Two proposed lower bounds for three attracting masses, 1, 3 and 5

In the 3D continuum (ħ = 1), three particles with masses 1, 3 and 5 have
H = p₁²/2 + p₂²/6 + p₃²/10 − 2/r₁₂ − 2/r₁₃ − 5/r₂₃.
E is the bottom of the spectrum at zero total momentum.
Test these claims.
(a) Pair 23 has at least −375/16, and particle 1, with reduced mass 8/9, is bound best when the pair is one point, so E ≥ −375/16 − (8/9)·4²/2.
(b) The local energy of exp(−3r₁₂/4 − 5r₁₃/6 − 75r₂₃/16) is at least its value for a large triangle, where the 1/r terms vanish and no cosine exceeds 1: E ≥ (−3/2 − 5/3 − 375/16 − 5/2 − 75/16 − 25/8)/4.

Final and intermediate bounds are rounded outwards (lower ones down, upper ones up), with their coefficients rounded in the safe direction. Gaps come from the printed bounds.

1. A trial state. Any state's mean energy bounds E from above. Put r₁₂ = x + y, r₁₃ = x + z, r₂₃ = y + z, with volume r₁₂r₁₃r₂₃ dx dy dz. For the weight exp(−αx − βy − γz), let Π = αβγ. In units of 1/Π³, the overlap (the integral of 1) is 2(α + β + γ)(αβ + αγ + βγ) − 4Π, and the integral of 1/r₁₂ is 2α²β² + (α + β + γ)Π. By parts, ψ = e^(−F) has ⟨p²⟩ = ⟨∇²F⟩/2. Take ψ = exp(−r₁₂/2 − r₁₃/2 − 3r₂₃).
ψ² has (α, β, γ) = (2, 7, 7), Π = 98 and overlap 2·16·77 − 4·98 = 2072. 1/r₁₂ gives 2·14² + 1568 = 1960, 1/r₁₃ gives 2·14² + 1568 = 1960 and 1/r₂₃ gives 2·49² + 1568 = 6370.
Then p₁² gives (1/2)·1960 + (1/2)·1960 = 1960, p₂² gives (1/2)·1960 + 3·6370 = 20090 and p₃² gives (1/2)·1960 + 3·6370 = 20090. The kinetic energy is (1/2)·1960 + (1/6)·20090 + 0.1·20090 = 19012/3 and the net attraction is 2·1960 + 2·1960 + 5·6370 = 39690.
Multiplying the exponents by λ gives ⟨H⟩ ≤ 3.0586λ² − 19.155λ. At λ ≈ 3.131, E ≤ −19.155²/(4·3.0586) ≤ −29.99.

2. A bound that holds. Each of these momenta is conjugate to its pair's separation, and is squared using p₁ + p₂ + p₃ = 0:
k₁₂ = 0.9p₁ − p₂/10, k₁₂² = 0.9p₁² + p₂²/10 − 0.09p₃²
k₁₃ = 0.95p₁ − p₃/20, k₁₃² = 0.95p₁² − 0.0475p₂² + p₃²/20
k₂₃ = 0.57p₂ − 0.43p₃, k₂₃² = −0.2451p₁² + 0.57p₂² + 0.43p₃²
The kinetic energy is at least 0.309k₁₂² + 0.301k₁₃² + 0.262k₂₃², term by term:
p₁²: 0.9·0.309 + 0.95·0.301 − 0.2451·0.262 ≤ 1/2
p₂²: 0.1·0.309 − 0.0475·0.301 + 0.57·0.262 ≤ 1/6
p₃²: −0.09·0.309 + 0.05·0.301 + 0.43·0.262 ≤ 0.1
As ak² − g/r ≥ −g²/(4a), E ≥ −(4/0.309 + 4/0.301 + 25/0.262)/4 ≥ −30.42.

3. The claims.
(a) comes to −30.55 (rounded down), and is sound. In Jacobi coordinates the kinetic energy has no cross term, and at fixed r₂₃ the outer part can be shared as 2 : 2 between two atoms.
(b) comes to −9.23 (rounded down), and is false: the trial state lies at least 20.76 below it. Those exponents are half the cusp values, so −1/r₁₂ − 1/r₁₃ − 5/(2r₂₃) is left over and the local energy has no lower bound.

Result: −30.42 ≤ E ≤ −29.99. Relative to the trial state's total binding, 29.99, the gaps are 1.4% (shared kinetic energy) and 1.9% (claim (a)).